16 free fermions in a floor plan of seven rectangles

A · · ·
B C D E
F G · ·

The lettered columns are 1, 1, 3 and 3 wide, and the rows, from the top, 2, 1 and 2 high. Spinless fermions fill the lowest 16 levels λₙ of the continuum −∇² in their union, which has hard walls. Bound each level and the total energy. Which level is sin πx sin πy?

Bounds are rounded outwards (lower ones down, upper ones up). Gaps and percentages come from the printed bounds.

With area 14, the Li–Yau bound on the sum is 2π×16²/14 ≥ 114.8. Cutting the region into rectangles, and freeing each side that isn't entirely wall, lowers every level. A rectangle's levels are π² times the sum of (half-waves/length)² along x and y:

piece | size | hard on | levels/π²
A | 1×2 | left, right, top | 1 + (1/4)² = 17/16; 1 + (3/4)² = 25/16; too high: 1 + (5/4)² = 41/16
BCFG | 2×3 | left, bottom | (1/4)² + (1/6)² = 13/144; (1/4)² + (1/2)² = 5/16; (3/4)² + (1/6)² = 85/144; (1/4)² + (5/6)² = 109/144; (3/4)² + (1/2)² = 13/16; (3/4)² + (5/6)² = 181/144; (1/4)² + (7/6)² = 205/144; (5/4)² + (1/6)² = 229/144; (5/4)² + (1/2)² = 29/16; too high: (3/4)² + (7/6)² = 277/144
DE | 6×1 | right, bottom, top | (1/12)² + 1 = 145/144; (1/4)² + 1 = 17/16; (5/12)² + 1 = 169/144; (7/12)² + 1 = 193/144; (3/4)² + 1 = 25/16; too high: (11/12)² + 1 = 265/144

Hard partitions raise every level:

piece | size | levels/π²
A | 1×2 | 1 + (1/2)² = 5/4; 1 + 1 = 2; too high: 1 + (3/2)² = 13/4
BCFG | 2×3 | (1/2)² + (1/3)² = 13/36; (1/2)² + (2/3)² = 25/36; 1 + (1/3)² = 10/9; (1/2)² + 1 = 5/4; 1 + (2/3)² = 13/9; 1 + 1 = 2; (1/2)² + (4/3)² = 73/36; (3/2)² + (1/3)² = 85/36; too high: (3/2)² + (2/3)² = 97/36
DE | 6×1 | (1/6)² + 1 = 37/36; (1/3)² + 1 = 10/9; (1/2)² + 1 = 5/4; (2/3)² + 1 = 13/9; (5/6)² + 1 = 61/36; 1 + 1 = 2; (7/6)² + 1 = 85/36; too high: (4/3)² + 1 = 25/9

Crouzeix–Raviart levels μₙ on triangles of diameter at most h give 1/λₙ ≤ 1/μₙ + (0.1893h)² (Liu). This proves λ₁₈ ≥ 23.8, which lets the Lehmann–Goerisch method turn 17 piecewise polynomial Ritz functions into lower bounds. Level by level, there are four lower bounds and two upper ones:

n | ≥ cut | ≥ enclosing 8×5 box | ≥ Liu | ≥ Lehmann | ≤ Ritz | ≤ partitioned
1 | 0.89 | 0.54 | 3.39 | 3.4133 | 3.4134 | 3.57
2 | 3.08 | 1.01 | 6.27 | 6.3381 | 6.3382 | 6.86
3 | 5.82 | 1.73 | 9.42 | 9.5802 | 9.5804 | 10.15
4 | 7.47 | 1.78 | 10.04 | 10.1543 | 10.1544 | 10.97
5 | 8.01 | 2.19 | 10.46 | 10.6047 | 10.6049 | 10.97
6 | 9.93 | 2.86 | 10.88 | 11.0150 | 11.0151 | 12.34
7 | 10.48 | 2.96 | 11.67 | 11.8140 | 11.8142 | 12.34
8 | 10.48 | 3.70 | 12.16 | 12.3166 | 12.3169 | 12.34
9 | 11.58 | 4.04 | 12.72 | 12.8979 | 12.8981 | 14.26
10 | 12.40 | 4.16 | 13.96 | 14.1462 | 14.1464 | 14.26
11 | 13.22 | 4.25 | 15.68 | 15.9082 | 15.9089 | 16.73
12 | 14.05 | 4.94 | 15.90 | 16.1480 | 16.1489 | 19.74
13 | 15.42 | 5.43 | 17.67 | 17.9426 | 17.9440 | 19.74
14 | 15.42 | 5.94 | 19.40 | 19.7359 | 19.7400 | 19.74
15 | 15.69 | 6.02 | 19.41 | 19.8090 | 19.8168 | 20.02
16 | 17.88 | 6.47 | 20.92 | 21.3729 | 21.3804 | 23.31

Below, bracketing sums the cut and partitioned columns, and the finer Liu row and the last row sum theirs. The other rows are separate runs. Rows with a polynomial degree use Lehmann–Goerisch and Ritz, on meshes that are plain or graded towards the re-entrant corners. Liu's totals are compared with the last upper bound.

method | size | total ≥ | total ≤ | gap/upper | time
bracketing | 3 and 3 pieces | 171 | 228 | 25% | –
Liu, h = 0.56 | 342 edges | 172.1 | – | 19% | 40 ms
Liu, h = 0.14 | 5832 edges | 209.9 | – | 1.6% | 0.8 s
degree 2 | 95 functions | no bound, as Ritz value 17 is 26.43 | 237.0 | – | 9 ms
degree 3 | 235 functions | 198 | 216 | 8.3% | 30 ms
degree 3, graded | 439 functions | 203 | 215 | 5.6% | 50 ms
degree 5, graded | 1861 functions | 213.196 | 213.221 | 0.012% | 0.1 s

The function sin πx sin πy vanishes on every grid line, so 2π² = 19.739… is an exact level. Only the enclosure of λ₁₄ contains it, so it is that level, and simple. It has 14 nodal domains, which is all that Courant's theorem allows.